Four particles on a line with contact forces, of masses 1, 1, 1 and ∞

In the 1D continuum (ħ = 1), four particles with masses 1, 1, 1 and ∞ have
H = p₁²/2 + p₂²/2 + p₃²/2 − δ(x₁₂) − 2δ(x₁₄) − 4δ(x₂₃) − 2δ(x₂₄).
E is the bottom of the spectrum, with particle 4 fixed, with no exchange symmetry imposed. Here xᵢⱼ = xᵢ − xⱼ.

Final and intermediate bounds are rounded outwards (lower ones down, upper ones up). Percentage gaps come from the printed bounds.

1. Pairs. If the momentum k is conjugate to a separation x, the lowest level of ak² − gδ(x) is −g²/(4a). A sum of such terms is at least the sum of their minima, and repulsions can be dropped. If each particle splits its kinetic energy equally among its attractive pairs, they get a = 5/12, 1/4, 2/3, 1/6, and E ≥ −(1/(5/12) + 4/(1/4) + 16/(2/3) + 4/(1/6))/4 = −16.6.

2. Local energy. The kinks of ψ = exp(−(1/2)(|x₁₂| + 4|x₁₄| + 4|x₂₃| + 4|x₂₄|)) cancel every δ. With the particles in a given order, ψ decays along each gap at a rate that sums the coefficients across it. Let Q = Σ (change of rate at a particle)²/(its mass). With rates in units of 1/2, Hψ/ψ = −(1/8)Q. Up to symmetry the orders are
1234: rates 5, 12, 8; Q = 5² + 7² + 4² = 90
1243: rates 5, 12, 4; Q = 5² + 7² + 4² = 90
1324: rates 5, 9, 8; Q = 5² + 4² + 1² = 42
1342: rates 5, 9, 9; Q = 5² + 4² + 9² = 122
1423: rates 5, 5, 4; Q = 5² + 1² + 4² = 42
1432: rates 5, 5, 9; Q = 5² + 4² + 9² = 122
2134: rates 9, 12, 8; Q = 9² + 3² + 4² = 106
2143: rates 9, 12, 4; Q = 9² + 3² + 4² = 106
2314: rates 9, 5, 8; Q = 9² + 4² + 3² = 106
2413: rates 9, 9, 4; Q = 9² + 5² + 4² = 122
3124: rates 4, 9, 8; Q = 4² + 5² + 1² = 42
3214: rates 4, 5, 8; Q = 4² + 1² + 3² = 26
By Barta's inequality a worst order, 1342, gives E ≥ −(1/8)·122 = −15.25.

3. The same ψ as a trial state. An order's weight is its relative multiplicity (1 unless marked) over the product of its rates:
Σ weights = 1/480 + 1/240 + 1/360 + 1/405 + 1/100 + 1/225 + 1/864 + 1/432 + 1/360 + 1/324 + 1/288 + 1/160 = 0.045,
Σ weights·Q = 90/480 + 90/240 + 42/360 + 122/405 + 42/100 + 122/225 + 106/864 + 106/432 + 106/360 + 122/324 + 42/288 + 26/160 = 3.29,
so E ≤ −(1/8)·3.29/0.045 = −329/36 ≤ −9.13.

Result: −15.25 ≤ E ≤ −9.13. Relative to the trial state's total binding, 9.13, the gaps are 81.8% (equal shares) and 67.0% (local energy). Orders equivalent to 1342 hold 5.5% of ψ², and those equivalent to 1423, with the largest weight, hold 22.2%.

The same argument bounds each pair of fragments. Their largest Q add up to one of these values, each shown for one split:
234 and 1: 8² + 4² = 80
134 and 2: 4² = 16
124 and 3: 5² + 5² = 50
123 and 4: 1² + 4² + 5² = 42
34 and 12: 1² + 1² = 2
23 and 14: 4² + 4² + 4² = 48
So the break-up threshold is at least −(1/8)·80 = −10, which is too low for −9.13 to prove binding.

Second case. Four particles with masses 1, 1, 1 and ∞ have
H = p₁²/2 + p₂²/2 + p₃²/2 − 2δ(x₁₂) − δ(x₁₃) + δ(x₁₄) − 2δ(x₂₄) − 6δ(x₃₄).

1. Pairs. If each particle splits its kinetic energy equally among its attractive pairs, they get a = 1/2, 1/2, 1/4, 1/4, and E ≥ −(4/(1/2) + 1/(1/2) + 4/(1/4) + 36/(1/4))/4 = −42.5.

2. Local energy. The kinks of ψ = exp(−(1/2)(2|x₁₂| + |x₁₃| − 2|x₁₄| + 4|x₂₄| + 12|x₃₄|)) cancel every δ. With rates in units of 1/2, Hψ/ψ = −(1/8)Q. Up to symmetry the orders are
1234: rates 1, 3, 14; Q = 1² + 2² + 11² = 126
1243: rates 1, 3, 13; Q = 1² + 2² + 13² = 174
1324: rates 1, 12, 14; Q = 1² + 11² + 2² = 126
1342: rates 1, 12, 6; Q = 1² + 11² + 6² = 158
1423: rates 1, 19, 13; Q = 1² + 6² + 13² = 206
1432: rates 1, 19, 6; Q = 1² + 13² + 6² = 206
2134: rates 6, 3, 14; Q = 6² + 3² + 11² = 166
2143: rates 6, 3, 13; Q = 6² + 3² + 13² = 214
2314: rates 6, 19, 14; Q = 6² + 13² + 5² = 230
2413: rates 6, 12, 13; Q = 6² + 1² + 13² = 206
3124: rates 13, 12, 14; Q = 13² + 1² + 2² = 174
3214: rates 13, 19, 14; Q = 13² + 6² + 5² = 230
By Barta's inequality a worst order, 2314, gives E ≥ −(1/8)·230 = −28.75.

3. The same ψ as a trial state.
Σ weights = 1/42 + 1/39 + 1/168 + 1/72 + 1/247 + 1/114 + 1/252 + 1/234 + 1/1596 + 1/936 + 1/2184 + 1/3458 = 76/819 ≤ 0.092797,
Σ weights·Q = 126/42 + 174/39 + 126/168 + 158/72 + 206/247 + 206/114 + 166/252 + 214/234 + 230/1596 + 206/936 + 174/2184 + 230/3458 = 12392/819 ≥ 15.130,
so E ≤ −(1/8)·15.130/0.092797 ≤ −20.38.

Result: −28.75 ≤ E ≤ −20.38. Relative to the trial state's total binding, 20.38, the gaps are 109% (equal shares) and 41.1% (local energy). Orders equivalent to 2314 hold 0.68% of ψ², and those equivalent to 1243, with the largest weight, hold 27.6%.

The same argument bounds each pair of fragments. Their largest Q (0 for one without attraction) add up to one of these values, each shown for one split:
234 and 1: 4² + 12² = 160
134 and 2: 13² + 3² = 178
124 and 3: 6² + 4² = 52
123 and 4: 3² + 2² + 1² = 14
34 and 12: 12² + 2² + 2² = 152
24 and 13: 4² + 1² + 1² = 18
23 and 14: 0
So the break-up threshold is at least −(1/8)·178 = −22.25, which is too low for −20.38 to prove binding.

Third case. Four particles with masses 1, 1, 1 and ∞ have
H = p₁²/2 + p₂²/2 + p₃²/2 − 2δ(x₁₂) − 3δ(x₁₃) − 4δ(x₁₄) − δ(x₂₃) − 6δ(x₂₄) − 4δ(x₃₄).

1. Pairs. If each particle splits its kinetic energy equally among its pairs, they get a = 1/3, 1/3, 1/6, 1/3, 1/6, 1/6, and E ≥ −(4/(1/3) + 9/(1/3) + 2·16/(1/6) + 1/(1/3) + 36/(1/6))/4 = −112.5.

2. Local energy. The kinks of ψ = exp(−(1/2)(2|x₁₂| + 3|x₁₃| + 8|x₁₄| + |x₂₃| + 12|x₂₄| + 8|x₃₄|)) cancel every δ. With rates in units of 1/2, Hψ/ψ = −(1/8)Q. Up to symmetry the orders are
1234: rates 13, 24, 28; Q = 13² + 11² + 4² = 306
1243: rates 13, 24, 12; Q = 13² + 11² + 12² = 434
1324: rates 13, 19, 28; Q = 13² + 6² + 9² = 286
1342: rates 13, 19, 15; Q = 13² + 6² + 15² = 430
1423: rates 13, 25, 12; Q = 13² + 13² + 12² = 482
1432: rates 13, 25, 15; Q = 13² + 10² + 15² = 494
2134: rates 15, 24, 28; Q = 15² + 9² + 4² = 322
2143: rates 15, 24, 12; Q = 15² + 9² + 12² = 450
2314: rates 15, 25, 28; Q = 15² + 10² + 3² = 334
2413: rates 15, 19, 12; Q = 15² + 7² + 12² = 418
3124: rates 12, 19, 28; Q = 12² + 7² + 9² = 274
3214: rates 12, 25, 28; Q = 12² + 13² + 3² = 322
By Barta's inequality the worst order, 1432, gives E ≥ −(1/8)·494 = −61.75.

3. The same ψ as a trial state.
Σ weights = 1/8736 + 1/3744 + 1/6916 + 1/3705 + 1/3900 + 1/4875 + 1/10080 + 1/4320 + 1/10500 + 1/3420 + 1/6384 + 1/8400 ≤ 0.0022517,
Σ weights·Q = 306/8736 + 434/3744 + 286/6916 + 430/3705 + 482/3900 + 494/4875 + 322/10080 + 450/4320 + 334/10500 + 418/3420 + 274/6384 + 322/8400 ≥ 0.90467,
so E ≤ −(1/8)·0.90467/0.0022517 ≤ −50.22.

Result: −61.75 ≤ E ≤ −50.22. Relative to the trial state's total binding, 50.22, the gaps are 124% (equal shares) and 23.0% (local energy). Orders equivalent to 1432 hold 9.1% of ψ², and those equivalent to 2413, with the largest weight, hold 13.0%.

The same argument bounds each pair of fragments. Their largest Q add up to one of these values, each shown for one split:
234 and 1: 13² + 9² = 250
134 and 2: 11² + 11² = 242
124 and 3: 10² + 14² = 296
123 and 4: 5² + 1² + 4² = 42
34 and 12: 8² + 2² + 2² = 72
24 and 13: 12² + 3² + 3² = 162
23 and 14: 1² + 1² + 8² = 66
So the break-up threshold is at least −(1/8)·296 = −37, and the cluster is bound by at least 13.22.